Stability against breakup of charges (−1, +5, −1, −1, −2) of masses (3, 2, 1.5, 1.5, 1) in a plane

Five point charges move in a continuous plane, with H = Σ pᵢ²/2mᵢ + Σᵢ<ⱼ qᵢqⱼ/rᵢⱼ and ħ = 1. Particles 1 to 5 have charges −1, +5, −1, −1, −2 and masses 3, 2, 1.5, 1.5, 1. E is the bottom of the spectrum, at zero total momentum, with identical particles symmetric in space. Labels such as 12 name groups of particles. Is there a bound state, and by how much?

All bounds are rounded outwards (lower ones down, upper ones up). Percentages come from the printed numbers and, except the first trial function's, are rounded down.

By the HVZ theorem the continuum starts at the lowest breakup into two fragments. A trial energy proves binding only against lower bounds on those. A fragment with no attraction counts as 0, and a pair with attraction −g/r and ν = 1/mᵢ + 1/mⱼ has −2g²/ν. Triples are bounded below by a verified local energy (Barta) or by their pairs, and quadruples by a splitting into triples. Upper bounds come from Gaussians or from their own breakups. Rounded outwards:
12: g = 5, ν = 5/6, energy −60
23, 24: g = 5, ν = 7/6, energy [−42.858, −42.857]
25: g = 10, ν = 1.5, energy [−133.334, −133.333]
123, 124: [−95.298, −95.051], at least 58% below its pair 12
125: [−169.423, −168.749], at least 26% below its pair 25
234: [−78.122, −77.931], at least 81% below its pair 23
235, 245: [−155.846, −155.436], at least 16% below its pair 25
1234: [−123.258, −121.135]
1235, 1245: [−186.207, −183.001]
2345: [−172.929, −170.511]

The breakups, up to symmetry, are:
fragments | their charges | energy
1235 + 4 | +1, −1 | [−186.207, −183.001]
2345 + 1 | +1, −1 | [−172.929, −170.511]
125 + 34 | +2, −2 | [−169.423, −168.749]
235 + 14 | +2, −2 | [−155.846, −155.436]
134 + 25 | −3, +3 | [−133.334, −133.333]
1234 + 5 | +2, −2 | [−123.258, −121.135]
123 + 45 | +3, −3 | [−95.298, −95.051]
234 + 15 | +3, −3 | [−78.122, −77.931]
345 + 12 | −4, +4 | −60
135 + 24 | −4, +4 | [−42.858, −42.857]
1345 + 2 | −5, +5 | 0
The lowest is 1235 + 4. If the lowest breakup has oppositely charged fragments, their 1/r tail binds them. Here every breakup is of that type. So the system is bound whatever a trial function gives.

A first trial function is exp(−Σ aᵢⱼrᵢⱼ²), with a₁₂ = 34, a₂₃ = a₂₄ = 4.8, a₂₅ = 63 and the rest zero. Its kinetic energy is Σaν ≈ (34 × 5/6 + 2 × 4.8 × 7/6 + 63 × 1.5) ≈ 134.0. Each ⟨1/r⟩ is √(2π/Ω), where Ω is the pair's resistance in a network of conductances aᵢⱼ: Ω₁₂ = 0.02941, Ω₁₃ = Ω₁₄ = 0.2377, Ω₁₅ = 0.04528, Ω₂₃ = Ω₂₄ = 0.2083, Ω₂₅ = 0.01587, Ω₃₄ = 0.4167, Ω₃₅ = Ω₄₅ = 0.2242. The potential energy is −5 × 14.62 + 2 × 5.141 + 2 × 11.78 − 10 × 5.492 − 10 × 19.90 + 3.883 + 4 × 5.294 ≈ −268.1. The total, about −134.1, is 28% short of −186.207.

Sums of such Gaussians, symmetrized and with every aᵢⱼ locally optimized as a random search adds terms, under a growing cap on their widths, give in ball arithmetic the upper bounds U. Margins are relative, and rounded down.
Gaussians | U | margin below −186.207 | below −183.001 (no proof) | seconds
1 | −141.4 | −24.1% | −22.8% | 0.02
4 | −177.2 | −4.84% | −3.17% | 0.08
12 | −187.8 | 0.855% | 2.62% | 0.4
35 | −190.279 | 2.18% | 3.97% | 1.2
100 | −190.777 | 2.45% | 4.24% | 3.6
300 | −190.852 | 2.49% | 4.29% | 20

U first passes −186.207 with 12 Gaussians. The system is bound, by at least 4.64. A separate splitting of H into triples gives E ≥ −198.85, so the binding energy is at most 15.9.

In the last trial state (⟨1/r⟩ is rounded so as to raise the energy, and ⟨r⟩ is uncertified):
pairs | qᵢqⱼ | ⟨1/r⟩ | ⟨r⟩ | ⟨r⟩ of the pair alone
12 | −5 | 20.881 | 0.100 | 0.0833
13, 14 | +1 | 8.5883 | 0.211 | –
15 | +2 | 13.197 | 0.129 | –
23, 24 | −5 | 11.603 | 0.190 | 0.117
25 | −10 | 24.583 | 0.0840 | 0.0750
34 | +1 | 6.2943 | 0.276 | –
35, 45 | +2 | 8.6773 | 0.210 | –